Density-matrix bounds for HCSe as the C–Se bond stretches, (7e, 7o)

The model geometry is Cs, with these bond lengths in Å: C–Se 1.70; C–H 1.10. Angle: H–C–Se 132°. From there C–Se is set to r = 1.4, 1.7, 2, 2.5, 2.9, 3.4 and 4.2 Å, the pieces moving rigidly. At each point H is the Coulomb Hamiltonian of 7 electrons in the 7 natural orbitals of a ²A″ CASSCF/cc-pVDZ solution, with 17 inner orbitals (12 a′, 5 a″) kept full. This finite model is defined by its integrals in double precision, and its lower bounds say nothing about the continuum.

Orbitals at 1.7 Å (Cs labels; main atomic weights):
1 (a′): σ(C–Se, C–H); C 2s 46%, Se 4p 23%
2 (a′): σ(C–Se, C–H); C 2p 51%, Se 4p 29%
3 (a′): in-plane π(C–Se); Se 4p 51%, C 2p 36%
4 (a″): C 2pπ
5 (a′): in-plane π*(C–Se); Se 4p 45%, C 2p 44%
6 (a′): σ*(C–Se); Se 4p 38%, C 2s 27%, C 2p 17%
7 (a′): σ*(C–H); H 1s 48%, C 2p 37%

E(r) is H's lowest doublet eigenvalue, in millihartree (mEh) from −2438.121 hartree. The correlation energy will mean its depth below Φ, the high-spin determinant of these orbitals with most weight in that state (or the lowest, where none has any). How do the lower bounds hold up along this path, and what do they prove about its shape?

Energy bounds are rounded outwards (lower ones down, upper ones up). The gaps and percentages that follow come from the printed numbers.

⟨H⟩ is linear in the one- and two-electron density matrices (the moments), so its minimum under conditions that every state obeys is a lower bound, here certified in interval arithmetic. The minimizing moments are called the optimum. With annihilators a, occupations n = a†a and their total N, ⟨B†B⟩ ≥ 0 for any linear combination B of monomials aa (D), a†a† (Q) or a†a (G). For aaa (T1) or a†aa (T2), the three-electron terms cancel in ⟨B†B + BB†⟩ ≥ 0. With S_z = S = 1/2, the sum rules are ⟨X(N↑ − 4)⟩ = ⟨X(N↓ − 3)⟩ = ⟨XS₊⟩ = 0 for X = 1 or a†a.

Full CI gives the trial state Ψ (²A″), which is numerically exact, so the gaps below are the lower bounds' own slack.
r | natural occupations | weight of Φ | correlation energy | E ≤
1.4 Å | 1.99 1.98 1.93 1.00 0.07 0.02 0.01 | 0.94 | 69.8 | 48.152
1.7 Å | 1.98 1.97 1.83 1.00 0.17 0.03 0.02 | 0.88 | 94.7 | −94.184
2 Å | 1.98 1.95 1.66 1.00 0.34 0.05 0.02 | 0.75 | 128 | −81.575
2.5 Å | 1.98 1.83 1.32 1.00 0.68 0.17 0.02 | 0.49 | 197 | −18.932
2.9 Å | 1.98 1.61 1.12 1.00 0.88 0.39 0.02 | 0.30 | 261 | 11.595
3.4 Å | 1.98 1.93 1.00 1.00 1.00 0.07 0.02 | < 0.01 | 115 | 19.183
4.2 Å | 1.98 1.93 1.00 1.00 1.00 0.07 0.02 | < 0.01 | 116 | 17.826
At 2.5 Å, 2.9 Å, 3.4 Å and 4.2 Å, Φ is a poor reference. It may lie well above the Hartree–Fock determinant, which would make the relative gaps there look smaller.

Lower bounds, with each gap as a share of the correlation energy:
r | DQ | DQG | DQG+T1 | DQG+T1+T2
1.4 Å | −153 (288%) | 40.54 (11%) | 46.439 (2.5%) | 48.003 (0.21%)
1.7 Å | −343 (263%) | −106.83 (13%) | −97.67 (3.7%) | −94.515 (0.35%)
2 Å | −425 (268%) | −98.86 (14%) | −87.09 (4.3%) | −82.239 (0.52%)
2.5 Å | −590 (290%) | −40.9 (11%) | −26.99 (4.1%) | −20.165 (0.63%)
2.9 Å | −666 (260%) | −12.5 (9.2%) | 2.20 (3.6%) | 10.033 (0.60%)
3.4 Å | −700 (625%) | 5.25 (12%) | 15.67 (3.1%) | 18.959 (0.19%)
4.2 Å | −759 (670%) | 5.49 (11%) | 14.94 (2.5%) | 17.720 (0.091%)
mean seconds | 0.8 | 1.4 | 2.4 | 17

Next is the DQG optimum, uncertified. An eigenvalue is the least value of a condition's mean square over B with coefficients of norm 1 (– if above −10⁻⁵). At 2.5 Å and 2.9 Å another doublet is so close that the optimum may resemble a mixture of states.
r | DQG gap | largest difference from Ψ's occupations | T1 eigenvalue | T2 eigenvalue | gap closed by T1
1.4 Å | 7.612 | 0.018 | −0.0053 | −0.0073 | 77%
1.7 Å | 12.646 | 0.036 | −0.0091 | −0.013 | 72%
2 Å | 17.285 | 0.025 | −0.013 | −0.020 | 68%
2.5 Å | 21.968 | 0.088 | −0.036 | −0.046 | 63%
2.9 Å | 24.095 | 0.22 | −0.062 | −0.083 | 61%
3.4 Å | 13.933 | 0.056 | −0.035 | −0.038 | 75%
4.2 Å | 12.336 | 0.044 | −0.034 | −0.038 | 77%

At 1.7 Å, Ψ has the leading weights |2221000⟩ 0.877, |2201200⟩ 0.060, |2211100⟩ 0.028 (digits are occupations of that point's natural orbitals, in order). The DQG optimum violates T1, for example on orbitals 2 [σ(C–Se, C–H)], 6 [σ*(C–Se)] and 7 [σ*(C–H)]. For B = a₇↓a₆↓a₂↓ (braces are anticommutators), {B†, B} = n₂↓n₆↓n₇↓ + (1−n₂↓)(1−n₆↓)(1−n₇↓) = 1 − n₂↓ − n₆↓ − n₇↓ + n₂↓n₆↓ + n₂↓n₇↓ + n₆↓n₇↓ has the mean 0.002 in Ψ, but −0.002 in that optimum. Alone, this inequality gives E ≥ −106.78, closing 0.4% of the gap.

That optimum also violates T2, for example on orbitals 4 [C 2pπ] and 7 [σ*(C–H)]. For B = a†₇↑a₄↓a₄↑, {B†, B} = n₄↑n₄↓(1−n₇↑) + (1−n₄↑)(1−n₄↓)n₇↑ = n₇↑ + n₄↑n₄↓ − n₄↑n₇↑ − n₄↓n₇↑ has the rounded mean 0.0000 in Ψ, but −0.0017 in that optimum. Alone, this inequality gains next to nothing.

At 2.9 Å, where the DQG gap is largest in mEh, Ψ has the leading weights |2221000⟩ 0.300, |2211100⟩ 0.239, |2201200⟩ 0.190. The DQG optimum violates T1, for example on orbitals 2 [σ(C–Se)], 3 [in-plane π(C–Se)], 5 [in-plane π*(C–Se)] and 6 [σ*(C–Se)]. Take B₁ = a₅↑a₃↓a₂↓ and B₂ = a₆↑a₃↓a₂↓.
rounded mean of | Ψ | DQG
{B₁†, B₁} = n₂↓n₃↓n₅↑ + (1−n₂↓)(1−n₃↓)(1−n₅↑) = 1 − n₂↓ − n₃↓ − n₅↑ + n₂↓n₃↓ + n₂↓n₅↑ + n₃↓n₅↑ | 0.064 | 0.139
{B₂†, B₂} = n₂↓n₃↓n₆↑ + (1−n₂↓)(1−n₃↓)(1−n₆↑) | 0.016 | 0.008
{B₁†, B₂} = [n₂↓n₃↓ − (1−n₂↓)(1−n₃↓)]a†₅↑a₆↑ = −(1 − n₂↓ − n₃↓)a†₅↑a₆↑ | −0.004 | 0.077
In the last column the cross term's size exceeds the Cauchy–Schwarz limit √(0.139×0.008) = 0.033. For B = B₁ − 2B₂, ⟨B†B + BB†⟩ = 0.139 + 4×0.008 − 4×0.077 = −0.137, against 0.144 in Ψ. Alone, this 2×2 block gains next to nothing.

That optimum also violates T2, for example on orbitals 5 [in-plane π*(C–Se)] and 6 [σ*(C–Se)]. Take B₁ = a†₅↑a₆↓a₅↓ and B₂ = a†₆↑a₆↓a₅↓.
rounded mean of | Ψ | DQG
{B₁†, B₁} = (1−n₅↑)n₅↓n₆↓ + n₅↑(1−n₅↓)(1−n₆↓) = n₅↑ − n₅↑n₅↓ − n₅↑n₆↓ + n₅↓n₆↓ | 0.229 | 0.261
{B₂†, B₂} = n₅↓(1−n₆↑)n₆↓ + (1−n₅↓)n₆↑(1−n₆↓) | 0.035 | 0.003
{B₁†, B₂} = −[n₅↓n₆↓ − (1−n₅↓)(1−n₆↓)]a†₆↑a₅↑ = (1 − n₅↓ − n₆↓)a†₆↑a₅↑ | 0.004 | 0.066
In the last column the cross term's size exceeds the Cauchy–Schwarz limit √(0.261×0.003) = 0.028. For B = B₁ − 3B₂, ⟨B†B + BB†⟩ = 0.261 + 9×0.003 − 6×0.066 = −0.108, against 0.520 in Ψ. Alone, this 2×2 block gains next to nothing.

At 4.2 Å, Ψ has the leading weights |2211100⟩ 0.955, |2011120⟩ 0.032, |0211102⟩ 0.0068. The DQG optimum violates T1, for example on orbitals 2 [on C], 4 [C 2pπ] and 6 [C 2p]. Take B₁ = a₆↓a₄↑a₂↑ and B₂ = a₆↑a₄↓a₂↑.
rounded mean of | Ψ | DQG
{B₁†, B₁} = n₂↑n₄↑n₆↓ + (1−n₂↑)(1−n₄↑)(1−n₆↓) = 1 − n₂↑ − n₄↑ − n₆↓ + n₂↑n₄↑ + n₂↑n₆↓ + n₄↑n₆↓ | 0.001 | 0.009
{B₂†, B₂} = n₂↑n₄↓n₆↑ + (1−n₂↑)(1−n₄↓)(1−n₆↑) | 0.001 | 0.003
{B₁†, B₂} = [n₂↑ + (1−n₂↑)]a†₄↑a†₆↓a₆↑a₄↓ = a†₄↑a†₆↓a₆↑a₄↓ | 0.000 | 0.027
In the last column the cross term's size exceeds the Cauchy–Schwarz limit √(0.009×0.003) = 0.005. For B = B₁ − B₂, ⟨B†B + BB†⟩ = 0.009 + 0.003 − 2×0.027 = −0.042, against 0.002 in Ψ. Alone, this 2×2 block, the better of two tried, gives E ≥ 6.66, closing 9.5% of the gap.

One point's lower bound and another's upper bound enclose E(4.2 Å) − E(1.7 Å), which the trial energies put at 112.01.
conditions | at least | at most | width over that
DQG | 5.49 − (−94.184) = 99.674 | 17.826 − (−106.83) = 124.656 | 22%
DQG+T1 | 14.94 − (−94.184) = 109.124 | 17.826 − (−97.67) = 115.496 | 5.7%
DQG+T1+T2 | 17.720 − (−94.184) = 111.904 | 17.826 − (−94.515) = 112.341 | 0.39%
DQG+T1 proves that 1.7 Å is the lowest of these points in this orbital space, whereas DQG cannot rule out 2 Å.